Order of two Bloch levels at k = (1/2, 0, 1/2) in a body-centred orthorhombic lattice with space group Imma

A particle in the infinite continuum has H = −∇² + V, with

V = −0.8 C₁ + 0.8 C₂
C₁ = sin y sin z
C₂ = cos x cos 2y cos z

The coordinates are the phases bᵢ·r of the conventional cell's reciprocal basis, so ∇² = ∂x² + 0.75∂y² + 1.25∂z², with energies in units of ħ²b₁²/2m. Reciprocal vectors G = (h, j, l) have integer entries with h + j + l even, and |G|² = h² + 0.75j² + 1.25l².

At Bloch vector k = (1/2, 0, 1/2), sector A is even under (x, y, z) → (x, −y + π, z) and (−x, −y, −z). Sector B is even under (x, −y + π, z), and odd under (−x, −y, −z). Bound their lowest levels, E_A and E_B, and Δ = E_B − E_A.

Bounds are rounded outwards (lower ones down, upper ones up). Percentages and bounds on Δ come from the printed numbers.

Term by term V ≥ −(0.8×1 + 0.8×1) = −1.6, and subdividing the cell proves V ≥ v = −1.14.

Sector A has symmetrized waves of kinetic energy 0.5625, 1.3125, 2.5625, …, of which 14 are needed.

function | kinetic energy t | mean square
f₁ = cos(x/2 + z/2) | 0.5625 | 1/2
f₂ = sin(x/2 − z/2) sin y | 1.3125 | 1/4
f₃ = cos(x/2 − 3z/2) | 3.0625 | 1/2
f₄ = sin(3x/2 + z/2) sin y | 3.3125 | 1/4
f₅ = cos(x/2 + z/2) cos 2y | 3.5625 | 1/4
f₆ = sin(x/2 + 3z/2) sin y | 3.8125 | 1/4
f₇ = cos(3x/2 − z/2) cos 2y | 5.5625 | 1/4
f₈ = sin(3x/2 − 3z/2) sin y | 5.8125 | 1/4
f₉ = cos(x/2 − 3z/2) cos 2y | 6.0625 | 1/4
f₁₀ = sin(x/2 − z/2) sin 3y | 7.3125 | 1/4
f₁₁ = cos(3x/2 + 3z/2) cos 2y | 8.0625 | 1/4
f₁₂ = sin(3x/2 + z/2) sin 3y | 9.3125 | 1/4
f₁₃ = sin(x/2 + 3z/2) sin 3y | 9.8125 | 1/4
f₁₄ = sin(3x/2 − 3z/2) sin 3y | 11.8125 | 1/4

C₁f₁ = −(1/2) f₂ + (1/2) f₆
C₂f₁ = (1/4) f₅ + (1/4) f₇ + (1/4) f₉ + (1/4) f₁₁
Vf₁ = 0.4 f₂ + 0.2 f₅ − 0.4 f₆ + 0.2 f₇ + 0.2 f₉ + 0.2 f₁₁
C₁f₂ = −(1/4) f₁ + (1/4) f₃ + (1/4) f₅ − (1/4) f₉
C₂f₂ = (1/8) f₂ − (1/8) f₄ + (1/8) f₆ − (1/8) f₈ − (1/8) f₁₀ + (1/8) f₁₂ − (1/8) f₁₃ + (1/8) f₁₄
Vf₂ = 0.2 f₁ + 0.1 f₂ − 0.2 f₃ − 0.1 f₄ − 0.2 f₅ + 0.1 f₆ − 0.1 f₈ + 0.2 f₉ − 0.1 f₁₀ + 0.1 f₁₂ − 0.1 f₁₃ + 0.1 f₁₄

So f₁ has energy θ = 0.5625, and squared couplings (after normalization) w₂ = 0.4²/2 = 0.08, w₅ = 0.2²/2 = 0.02, w₆ = 0.4²/2 = 0.08, w₇ = 0.2²/2 = 0.02, w₉ = 0.2²/2 = 0.02 and w₁₁ = 0.2²/2 = 0.02. Orthogonal to f₁ and f₂, H ≥ t + v ≥ 2.5625 − 1.14 = 1.4225. So E = 0.403 is a lower bound if the Schur complement of H − E on f₁ and f₂ is nonnegative. Each other function lowers that by at most the product of its couplings over t + v − E, which leaves 1/2 × [[a, b], [b, c]], with
a = 0.1595 − 0.02/2.0195 − 0.08/2.2695 − 0.02/4.0195 − 0.02/4.5195 − 0.02/6.5195 ≥ 0.1018
c = 0.50475 − 0.04/1.5195 − 0.005/1.7695 − 0.02/2.0195 − 0.005/2.2695 − 0.005/4.2695 − 0.02/4.5195 − 0.005/5.7695 − 0.005/7.7695 − 0.005/8.2695 − 0.005/10.2695 ≥ 0.4552
|b| = |0.2 + 0.02/2.0195 + 0.02/2.2695 − 0.02/4.5195| ≤ 0.2143
As a > 0 and ac ≥ b², E_A ≥ 0.403. From above, f₁ + u f₂ has energy (0.5625 + 0.4 u + 0.70625 u²)/(1 + 0.5 u²), and u = −0.43 gives E_A ≤ 0.477.

Sector B starts at t = 0.5625, 1.3125, 2.5625, …, of which 14 are needed.

function | t | mean square
g₁ = sin(x/2 + z/2) | 0.5625 | 1/2
g₂ = cos(x/2 − z/2) sin y | 1.3125 | 1/4
g₃ = sin(x/2 − 3z/2) | 3.0625 | 1/2
g₄ = cos(3x/2 + z/2) sin y | 3.3125 | 1/4
g₅ = sin(x/2 + z/2) cos 2y | 3.5625 | 1/4
g₆ = cos(x/2 + 3z/2) sin y | 3.8125 | 1/4
g₇ = sin(3x/2 − z/2) cos 2y | 5.5625 | 1/4
g₈ = cos(3x/2 − 3z/2) sin y | 5.8125 | 1/4
g₉ = sin(x/2 − 3z/2) cos 2y | 6.0625 | 1/4
g₁₀ = cos(x/2 − z/2) sin 3y | 7.3125 | 1/4
g₁₁ = sin(3x/2 + 3z/2) cos 2y | 8.0625 | 1/4
g₁₂ = cos(3x/2 + z/2) sin 3y | 9.3125 | 1/4
g₁₃ = cos(x/2 + 3z/2) sin 3y | 9.8125 | 1/4
g₁₄ = cos(3x/2 − 3z/2) sin 3y | 11.8125 | 1/4

C₁g₁ = (1/2) g₂ − (1/2) g₆
C₂g₁ = −(1/4) g₅ + (1/4) g₇ − (1/4) g₉ + (1/4) g₁₁
Vg₁ = −0.4 g₂ − 0.2 g₅ + 0.4 g₆ + 0.2 g₇ − 0.2 g₉ + 0.2 g₁₁
C₁g₂ = (1/4) g₁ − (1/4) g₃ − (1/4) g₅ + (1/4) g₉
C₂g₂ = −(1/8) g₂ − (1/8) g₄ − (1/8) g₆ − (1/8) g₈ + (1/8) g₁₀ + (1/8) g₁₂ + (1/8) g₁₃ + (1/8) g₁₄
Vg₂ = −0.2 g₁ − 0.1 g₂ + 0.2 g₃ − 0.1 g₄ + 0.2 g₅ − 0.1 g₆ − 0.1 g₈ − 0.2 g₉ + 0.1 g₁₀ + 0.1 g₁₂ + 0.1 g₁₃ + 0.1 g₁₄

Here θ = 0.5625, and w₂ = 0.4²/2 = 0.08, w₅ = 0.2²/2 = 0.02, w₆ = 0.4²/2 = 0.08, w₇ = 0.2²/2 = 0.02, w₉ = 0.2²/2 = 0.02 and w₁₁ = 0.2²/2 = 0.02. Keeping g₁ and g₂, with E = 0.407 below 2.5625 − 1.14:
a = 0.1555 − 0.02/2.0155 − 0.08/2.2655 − 0.02/4.0155 − 0.02/4.5155 − 0.02/6.5155 ≥ 0.0977
c = 0.40275 − 0.04/1.5155 − 0.005/1.7655 − 0.02/2.0155 − 0.005/2.2655 − 0.005/4.2655 − 0.02/4.5155 − 0.005/5.7655 − 0.005/7.7655 − 0.005/8.2655 − 0.005/10.2655 ≥ 0.3531
|b| = |−0.2 + 0.02/2.0155 + 0.02/2.2655 − 0.02/4.5155| ≤ 0.1857
As a > 0 and ac ≥ b², E_B ≥ 0.407. From above, g₁ + u g₂ has energy (0.5625 − 0.4 u + 0.60625 u²)/(1 + 0.5 u²), and u = 0.53 gives E_B ≤ 0.457.

So far −0.07 ≤ Δ ≤ 0.054, which leaves the order open. Now let P project on a sector's n functions of least kinetic energy, listed above or not. Ritz's upper bound ignores the rest. Schur's lower bound keeps the couplings to them, but lowers V to −1.14 among them. Aronszajn's lowers W = V + 1.14 ≥ 0 to WP(PWP)⁻¹PW, and also bounds the second level, which Temple's inequality needs.

sector | n | Ritz (upper) | Schur | Aronszajn | Temple | (upper − best lower)/splitting | time
A | 1 | 0.57 | 0.01 | 0.07 | −1.71 | 1.4×10⁴% | 3 ms
A | 3 | 0.477 | 0.403 | 0.410 | 0.267 | 1932% | 4 ms
A | 7 | 0.4337 | 0.4246 | 0.4247 | 0.3867 | 260% | 3 ms
A | 16 | 0.42669 | 0.42616 | 0.42616 | 0.42177 | 15% | 5 ms
A | 36 | 0.426233 | 0.426209 | 0.426209 | 0.425890 | 0.69% | 5 ms
A | 80 | 0.42621136 | 0.42621128 | 0.42621128 | 0.42620947 | 0.0023% | 12 ms
B | 1 | 0.57 | 0.01 | 0.07 | −1.71 | 1.4×10⁴% | 4 ms
B | 3 | 0.457 | 0.407 | 0.409 | 0.243 | 1384% | 4 ms
B | 7 | 0.437 | 0.419 | 0.420 | 0.333 | 490% | 3 ms
B | 16 | 0.42324 | 0.42267 | 0.42268 | 0.41688 | 16% | 4 ms
B | 36 | 0.422755 | 0.422742 | 0.422742 | 0.422498 | 0.37% | 7 ms
B | 80 | 0.42274338 | 0.42274333 | 0.42274333 | 0.42274182 | 0.0014% | 16 ms

Hence −0.00346803 ≤ Δ ≤ −0.00346790, and B is lower. Among all the levels at this k (uncertified), E_A is band 2 and E_B is band 1.

First-order perturbation theory gives Δ = 0, missing the splitting. Second order gives 0.5625 − 0.08/0.75 − 0.02/3 − 0.08/3.25 − 0.02/5 − 0.02/5.5 − 0.02/7.5 ≈ 0.41425 for A, which is provably too low, by about 345% of |Δ|. For B it gives 0.5625 − 0.08/0.75 − 0.02/3 − 0.08/3.25 − 0.02/5 − 0.02/5.5 − 0.02/7.5 ≈ 0.41425, which is provably too low, by about 245% of |Δ|.

Against E_A ≈ 0.42621, at n = 7 the Ritz value, 0.43361, is 0.00740 too high and the Schur bound, 0.42461, is 0.00160 too low. The omitted part of the state has mean kinetic energy 6.5 and mean potential −0.1 (uncertified), where the bound assumes −1.14. Giving every omitted function the least of their kinetic energies, 5.0625, makes the Schur bound 0.42040, which multiplies its error by 3.6. Using the floor −1.6 instead makes the Schur bound 0.42365, which multiplies its error by 1.6.